BF¹²⁺ at a bond length of 0.14: a two-sided bound from Temple's inequality, with a James–Coolidge function

Electrons 1 and 2 move around two fixed nuclei on the z axis: A, of charge 9, at z = −0.07, and B, of charge 5, at z = 0.07. Electron 1's distances from them are a₁ and b₁, electron 2's are a₂ and b₂, u is the distance between the electrons, and ∇ acts on the coordinates of both. E is the ground-state energy. In atomic units, without the constant Coulomb energy between A and B,
  H = −∇²/2 + V, with V = −9/a₁ − 9/a₂ − 5/b₁ − 5/b₂ + 1/u.
The task is to bound E from both sides, without a basis set. Proved bounds are rounded outwards at each step, starting from unrounded values, and the window comes from the printed bounds.

Use the prolate spheroidal coordinates λ₁ = (a₁ + b₁)/0.14 and μ₁ = (a₁ − b₁)/0.14, let p₁ = λ₁² − μ₁², and likewise for electron 2, so that V = 1/u − 200λ₁/p₁ − 200λ₂/p₂ + 400μ₁/(7p₁) + 400μ₂/(7p₂). The ground state is unique and positive, so it is a function of λ₁, μ₁, λ₂, μ₂ and u that is symmetric in 1 and 2. With Δ = ∇²,
  |∇λ₁|² = 10000(λ₁² − 1)/(49p₁), |∇μ₁|² = 10000(1 − μ₁²)/(49p₁), |∇u|² = 2, Δλ₁ = 20000λ₁/(49p₁), Δμ₁ = −20000μ₁/(49p₁), Δu = 4/u,
  ∇λ₁·∇u = (λ₁(p₁ − λ₂² − μ₂² + 10000u²/49) + 2λ₂μ₁μ₂)/(2up₁),
  ∇μ₁·∇u = −(μ₁(−p₁ − λ₂² − μ₂² + 10000u²/49) + 2λ₁λ₂μ₂)/(2up₁),
and likewise with 1 and 2 exchanged. The other products of gradients are 0.

Let E₁ be the next level among states of this form. On these states (H − E)(H − E₁) ≥ 0, as no level lies between. For a trial state with mean ⟨H⟩ < E₁ and variance σ² = ⟨H²⟩ − ⟨H⟩², that gives
  ⟨H⟩ − σ²/(E₁ − ⟨H⟩) ≤ E ≤ ⟨H⟩ (Temple's inequality).
E₁ may be replaced by a proved lower bound that is still above ⟨H⟩, but not by a variational estimate, which is too high. So first bound E₁ from below.

Leaving out the repulsion can only lower each level, and leaves sums of two orbital energies. The two orbitals have opposite angular momenta about the axis, and a larger angular momentum costs more. The lowest such state of this form is 1σ², and every other is at least as high as 1σ2σ or 1π².

To bound the orbital energies from below, let T = (k² − ∇²)/2 for one electron, and let −U be its attraction to the nuclei. By the Birman–Schwinger principle, it has as many levels below −k²/2 as kT⁻¹U has eigenvalues above k. For one nucleus of charge Z, that operator's eigenvalues are Z/n, and its eigenfunctions are the Sturmians of shell n, which are hydrogen-like orbitals that all have the exponent k. Keep the shells n ≤ N on each nucleus, and raise its other eigenvalues to Z/(N + 1). The result is the constant 14/(N + 1) plus an operator of finite rank, whose eigenvalues come from the Sturmians' overlaps, such as (1 + kR) exp(−kR) for two 1s Sturmians a distance R apart. Solving for k, separately for each parity in x and y, gives these lower bounds:
  orbital | N = 1 | N = 2 | N = 3
  1σ | −77.01 | −74.91 | −74.30
  2σ | −31.76 | −28.01 | −27.50
  1π | −24.51 | −23.53 | −23.42
Those for N = 3 were verified in interval arithmetic. They give −101.80 for 1σ2σ and −46.84 for 1π², which proves E₁ ≥ −101.8.

Now take ψ = P exp(−S), with P a polynomial and S = α(λ₁ + λ₂) + β(μ₁ + μ₂). Then
  Hψ = (WP + ∇S·∇P − ΔP/2) exp(−S), with W = V + ΔS/2 − |∇S|²/2.
If every term of P has a factor 1 + u/2 or u², the pole 1/u cancels. The variance is the mean square of Hψ/ψ − ⟨H⟩, the deviation of the local energy. The tables of regions show where that is large, but do not steer the search. Each round screens the unused terms in a fixed list of 46, with rough integrals and exponents. It shortlists the three that look best and, at random, up to three that look poorer, optimizes these more accurately, and keeps whichever gives the least σ². From round 4 on, it also keeps the runner-up, not counting near-ties, if that cuts σ² by a further 12% or so. For each state that is kept, P is optimized again after S is rounded. These rounds are only computed, and the last state is then treated rigorously.

Start with S = 0.81(λ₁ + λ₂) + 0.37(μ₁ + μ₂) and P = 1 + u/2.
Then ⟨H⟩ ≈ −140.8 and σ² ≈ 230. Temple's correction is about 230/39 ≈ 5.9.

Round 1. Of five regions, which may overlap, these have the largest shares of the variance:
  region | probability | share of σ² | mean deviation there
  u < 0.1 | 12% | 21% | 1
  an electron within 0.05 of a nucleus | 19% | 70% | −8
  μ₁μ₂ < −0.4 | 9% | 26% | −14
With the parameters that minimize σ² for each shortlisted term:
  term | its coefficient | ⟨H⟩ | σ²
  (1 + u/2)(μ₁² + μ₂²) | 0.11 | −141.26 | 12.2
  (1 + u/2)(λ₁ + λ₂) | no gain (meaning under about 1%)
  (1 + u/2)(λ₁μ₂² + λ₂μ₁²) | 0.035 | −141.20 | 59.8
  (1 + u/2)(λ₁μ₁² + λ₂μ₂²) | 0.086 | −141.09 | 55.7
Keep (1 + u/2)(μ₁² + μ₂²). Rounded, S = 0.795(λ₁ + λ₂) + 0.296(μ₁ + μ₂) and P = (1 + u/2)(1 + 0.11(μ₁² + μ₂²)).
Then ⟨H⟩ ≈ −141.26 and σ² ≈ 12. Temple's correction is about 12/39 ≈ 0.31.

Round 2. Of five regions, which may overlap, these have the largest shares of the variance:
  region | probability | share of σ² | mean deviation there
  u < 0.1 | 11% | 27% | −3
  an electron within 0.05 of a nucleus | 19% | 37% | 0.4
  μ₁μ₂ > 0.4 | 13% | 19% | −1.9
With the parameters that minimize σ² for each shortlisted term:
  term | its coefficient | ⟨H⟩ | σ²
  u³ | −1.1 | −141.30 | 8.81
  μ₁μ₂u² | no gain
  u² | −0.76 | −141.31 | 5.99
  u²(λ₁ + λ₂) | −0.083 | −141.30 | 8.14
  u²(λ₁μ₁ + λ₂μ₂) | 0.071 | −141.26 | 11.5
Keep u². Rounded, S = 0.784(λ₁ + λ₂) + 0.295(μ₁ + μ₂) and P = (1 + u/2)(1 + 0.11(μ₁² + μ₂²)) − 0.8u².
Then ⟨H⟩ ≈ −141.31 and σ² ≈ 6.0. Temple's correction is about 6.0/40 ≈ 0.15.

Round 3. Of five regions, which may overlap, these have the largest shares of the variance:
  region | probability | share of σ² | mean deviation there
  u < 0.1 | 12% | 21% | −1.2
  an electron within 0.05 of a nucleus | 19% | 49% | within ±0.05
  μ₁μ₂ > 0.4 | 13% | 19% | within ±0.05
With the parameters that minimize σ² for each shortlisted term:
  term | its coefficient | ⟨H⟩ | σ²
  (1 + u/2)(λ₁² + λ₂²) | −0.0024 | −141.32 | 5.32
  u³(λ₁ + λ₂) | 0.031 | −141.31 | 5.86
  (1 + u/2)(μ₁³ + μ₂³) | 0.011 | −141.31 | 4.10
  (1 + u/2)(λ₁μ₁ + λ₂μ₂) | no gain
  u²(μ₁³ + μ₂³) | 0.12 | −141.31 | 5.06
Keep (1 + u/2)(μ₁³ + μ₂³). Rounded, S = 0.784(λ₁ + λ₂) + 0.308(μ₁ + μ₂) and P = (1 + u/2)(1 + 0.11(μ₁² + μ₂²) + 0.01(μ₁³ + μ₂³)) − 0.8u².
Then ⟨H⟩ ≈ −141.31 and σ² ≈ 4.2. Temple's correction is about 4.2/40 ≈ 0.11.

Round 4. Of five regions, which may overlap, these have the largest shares of the variance:
  region | probability | share of σ² | mean deviation there
  u < 0.1 | 12% | 22% | −1.0
  an electron within 0.05 of a nucleus | 19% | 44% | 0.1
  μ₁μ₂ > 0.4 | 14% | 27% | 0.3
With the parameters that minimize σ² for each shortlisted term:
  term | its coefficient | ⟨H⟩ | σ²
  (1 + u/2)(λ₁³ + λ₂³) | −0.00023 | −141.32 | 3.76
  u³ | 0.56 | −141.31 | 3.85
  (1 + u/2)(λ₁λ₂μ₁ + λ₁λ₂μ₂) | no gain
  (1 + u/2)(λ₁μ₂ + λ₂μ₁) | no gain
  (1 + u/2)(λ₁² + λ₂²) | −0.0025 | −141.32 | 3.37
  u²(λ₁λ₂μ₁ + λ₁λ₂μ₂) | no gain
Keep (1 + u/2)(λ₁² + λ₂²). Rounded, S = 0.78(λ₁ + λ₂) + 0.31(μ₁ + μ₂) and P = (1 + u/2)(1 + 0.11(μ₁² + μ₂²) + 0.01(μ₁³ + μ₂³) − 0.002(λ₁² + λ₂²)) − 0.6u².
Then ⟨H⟩ ≈ −141.32 and σ² ≈ 3.5. Temple's correction is about 3.5/40 ≈ 0.088.

Round 5. Of five regions, which may overlap, these have the largest shares of the variance:
  region | probability | share of σ² | mean deviation there
  u < 0.1 | 12% | 27% | −1.3
  an electron within 0.05 of a nucleus | 19% | 50% | 0.4
  μ₁μ₂ > 0.4 | 14% | 28% | 0.2
With the parameters that minimize σ² for each shortlisted term:
  term | its coefficient | ⟨H⟩ | σ²
  u²(λ₁ + λ₂) | 0.065 | −141.32 | 2.83
  u²(λ₁μ₁² + λ₂μ₂²) | −0.016 | −141.32 | 3.33
  u²(λ₁² + λ₂²) | 0.0089 | −141.32 | 2.81
  u³ | 0.89 | −141.32 | 2.74
Keep u³. Rounded, S = 0.775(λ₁ + λ₂) + 0.307(μ₁ + μ₂) and P = (1 + u/2)(1 + 0.11(μ₁² + μ₂²) + 0.01(μ₁³ + μ₂³) − 0.003(λ₁² + λ₂²)) − u² + 0.9u³.
Then ⟨H⟩ ≈ −141.32 and σ² ≈ 2.8. Temple's correction is about 2.8/40 ≈ 0.070.

Round 6. With the parameters that minimize σ² for each shortlisted term:
  term | its coefficient | ⟨H⟩ | σ²
  u³(μ₁² + μ₂²) | −0.26 | −141.32 | 2.26
  u²(λ₁λ₂μ₁ + λ₁λ₂μ₂) | no gain
  μ₁μ₂u³ | no gain
  u³(λ₁ + λ₂) | no gain
  u²(μ₁² + μ₂²) | −0.13 | −141.32 | 2.16
One more, within 2% of the best, is left out of the table.
Keep u²(μ₁² + μ₂²). Rounded, S = 0.772(λ₁ + λ₂) + 0.308(μ₁ + μ₂) and P = (1 + u/2)(1 + 0.113(μ₁² + μ₂²) + 0.01(μ₁³ + μ₂³) − 0.004(λ₁² + λ₂²)) − 0.9u² + u³ − 0.13u²(μ₁² + μ₂²).
Then ⟨H⟩ ≈ −141.32 and σ² ≈ 2.2. Temple's correction is about 2.2/40 ≈ 0.055.

Round 7. Of five regions, which may overlap, these have the largest shares of the variance:
  region | probability | share of σ² | mean deviation there
  u < 0.1 | 12% | 21% | −0.3
  an electron within 0.05 of a nucleus | 19% | 48% | 0.1
  μ₁μ₂ > 0.4 | 14% | 23% | 0.6
With the parameters that minimize σ² for each shortlisted term:
  term | its coefficient | ⟨H⟩ | σ²
  (1 + u/2)(λ₁³ + λ₂³) | 0.00060 | −141.33 | 1.77
  u³(λ₁ + λ₂) | no gain
  (1 + u/2)(λ₁μ₁μ₂ + λ₂μ₁μ₂) | −0.0015 | −141.32 | 2.08
  u⁴(μ₁ + μ₂) | no gain
  (1 + u/2)(λ₁²μ₂ + λ₂²μ₁) | no gain
  μ₁μ₂u² | −0.096 | −141.32 | 2.08
Keep (1 + u/2)(λ₁³ + λ₂³). Rounded, S = 0.764(λ₁ + λ₂) + 0.308(μ₁ + μ₂) and P = (1 + u/2)(1 + 0.11(μ₁² + μ₂²) + 0.01(μ₁³ + μ₂³) − 0.0081(λ₁² + λ₂²) + 0.00059(λ₁³ + λ₂³)) − 0.8u² + 0.87u³ − 0.14u²(μ₁² + μ₂²).
Then ⟨H⟩ ≈ −141.33 and σ² ≈ 1.8. Temple's correction is about 1.8/40 ≈ 0.045.

Round 8. With the parameters that minimize σ² for each shortlisted term:
  term | its coefficient | ⟨H⟩ | σ²
  u³(μ₁² + μ₂²) | no gain
  u⁴ | −1.2 | −141.33 | 1.65
Two more, within 2% of the best, are left out of the table.
Keep u⁴. Rounded, S = 0.762(λ₁ + λ₂) + 0.308(μ₁ + μ₂) and P = (1 + u/2)(1 + 0.11(μ₁² + μ₂²) + 0.01(μ₁³ + μ₂³) − 0.009(λ₁² + λ₂²) + 0.0007(λ₁³ + λ₂³)) − u² + 1.9u³ − 0.15u²(μ₁² + μ₂²) − 1.2u⁴.
Then ⟨H⟩ ≈ −141.33 and σ² ≈ 1.7. Temple's correction is about 1.7/40 ≈ 0.043.

Round 9. Of five regions, which may overlap, these have the largest shares of the variance:
  region | probability | share of σ² | mean deviation there
  an electron within 0.05 of a nucleus | 19% | 58% | within ±0.05
  μ₁μ₂ > 0.4 | 14% | 24% | 0.5
  μ₁μ₂ < −0.4 | 10% | 27% | −0.8
With the parameters that minimize σ² for each shortlisted term:
  term | its coefficient | ⟨H⟩ | σ²
  (1 + u/2)(λ₁ + λ₂) | 0.067 | −141.33 | 1.34
  (1 + u/2)(λ₁μ₂² + λ₂μ₁²) | −0.0025 | −141.33 | 1.54
  μ₁μ₂(1 + u/2) | −0.0053 | −141.33 | 1.56
  (1 + u/2)(λ₁²μ₂ + λ₂²μ₁) | no gain
  (1 + u/2)(λ₁μ₂ + λ₂μ₁) | no gain
Keep (1 + u/2)(λ₁ + λ₂). Rounded, S = 0.809(λ₁ + λ₂) + 0.308(μ₁ + μ₂) and P = (1 + u/2)(1 + 0.13(μ₁² + μ₂²) + 0.012(μ₁³ + μ₂³) − 0.014(λ₁² + λ₂²) + 0.0011(λ₁³ + λ₂³) + 0.067(λ₁ + λ₂)) − 1.4u² + 2.3u³ − 0.03u²(μ₁² + μ₂²) − 1.9u⁴.
Then ⟨H⟩ ≈ −141.33 and σ² ≈ 1.4. Temple's correction is about 1.4/40 ≈ 0.035.

Round 10. With the parameters that minimize σ² for each shortlisted term:
  term | its coefficient | ⟨H⟩ | σ²
  u²(λ₁μ₁ + λ₂μ₂) | 0.016 | −141.33 | 1.32
  (1 + u/2)(λ₁μ₂² + λ₂μ₁²) | 0.0051 | −141.33 | 1.21
Two more, within 2% of the best, are left out of the table.
Keep (1 + u/2)(λ₁μ₂² + λ₂μ₁²). Rounded, S = 0.836(λ₁ + λ₂) + 0.308(μ₁ + μ₂) and P = (1 + u/2)(1 + 0.135(μ₁² + μ₂²) + 0.014(μ₁³ + μ₂³) − 0.015(λ₁² + λ₂²) + 0.0012(λ₁³ + λ₂³) + 0.11(λ₁ + λ₂) + 0.005(λ₁μ₂² + λ₂μ₁²)) − 1.6u² + 2.8u³ − 0.06u²(μ₁² + μ₂²) − 2.4u⁴.
Then ⟨H⟩ ≈ −141.33 and σ² ≈ 1.2. Temple's correction is about 1.2/40 ≈ 0.030.

Round 11. Of five regions, which may overlap, these have the largest shares of the variance:
  region | probability | share of σ² | mean deviation there
  u < 0.1 | 12% | 24% | within ±0.05
  an electron within 0.05 of a nucleus | 19% | 56% | −0.1
  μ₁μ₂ > 0.4 | 13% | 28% | 0.1
With the parameters that minimize σ² for each shortlisted term:
  term | its coefficient | ⟨H⟩ | σ²
  (1 + u/2)(λ₁μ₂ + λ₂μ₁) | −0.0013 | −141.33 | 1.19
  μ₁μ₂(1 + u/2) | −0.0073 | −141.33 | 1.13
  μ₁μ₂u² | −0.19 | −141.33 | 1.07
  μ₁μ₂u³ | −0.40 | −141.33 | 1.13
Keep μ₁μ₂u². Rounded, S = 0.84(λ₁ + λ₂) + 0.31(μ₁ + μ₂) and P = (1 + u/2)(1 + 0.135(μ₁² + μ₂²) + 0.015(μ₁³ + μ₂³) − 0.015(λ₁² + λ₂²) + 0.0012(λ₁³ + λ₂³) + 0.116(λ₁ + λ₂) + 0.006(λ₁μ₂² + λ₂μ₁²)) − 1.5u² + 2.4u³ − 0.1u²(μ₁² + μ₂²) − 2u⁴ − 0.2μ₁μ₂u².
Then ⟨H⟩ ≈ −141.33 and σ² ≈ 1.1. Temple's correction is about 1.1/40 ≈ 0.028.

Round 12. With the parameters that minimize σ² for each shortlisted term:
  term | its coefficient | ⟨H⟩ | σ²
  (1 + u/2)(λ₁μ₁ + λ₂μ₂) | 0.0038 | −141.33 | 1.01
  (1 + u/2)(λ₁μ₁² + λ₂μ₂²) | 0.0040 | −141.33 | 1.03
  u²(λ₁ + λ₂) | no gain
One more, within 2% of the best, is left out of the table.
Keep (1 + u/2)(λ₁μ₁ + λ₂μ₂). Rounded, S = 0.84(λ₁ + λ₂) + 0.31(μ₁ + μ₂) and P = (1 + u/2)(1 + 0.136(μ₁² + μ₂²) + 0.014(μ₁³ + μ₂³) − 0.0153(λ₁² + λ₂²) + 0.0013(λ₁³ + λ₂³) + 0.117(λ₁ + λ₂) + 0.006(λ₁μ₂² + λ₂μ₁²) + 0.004(λ₁μ₁ + λ₂μ₂)) − 1.5u² + 2.4u³ − 0.1u²(μ₁² + μ₂²) − 2u⁴ − 0.2μ₁μ₂u².
Then ⟨H⟩ ≈ −141.33 and σ² ≈ 1.0. Temple's correction is about 1.0/40 ≈ 0.025.
One more round still finds a gain, but only 12 rounds were planned, so stop here.

For the last state kept, Neumann's expansion of 1/u reduces the integrals to one dimension, where they were enclosed in interval arithmetic. One term of (Hψ)² has a factor 1/u², which that expansion can't treat. It is the square of a vector's component along the line between the electrons, and where they are close it was bounded by the whole vector's square, which adds a little to the variance. The result is ⟨H⟩ ≈ −141.32744 and σ² ≤ 1.06. Temple's correction is at most 1.06/39.5 ≤ 0.0269, which proves −141.3544 ≤ E ≤ −141.3274, a window of 0.027.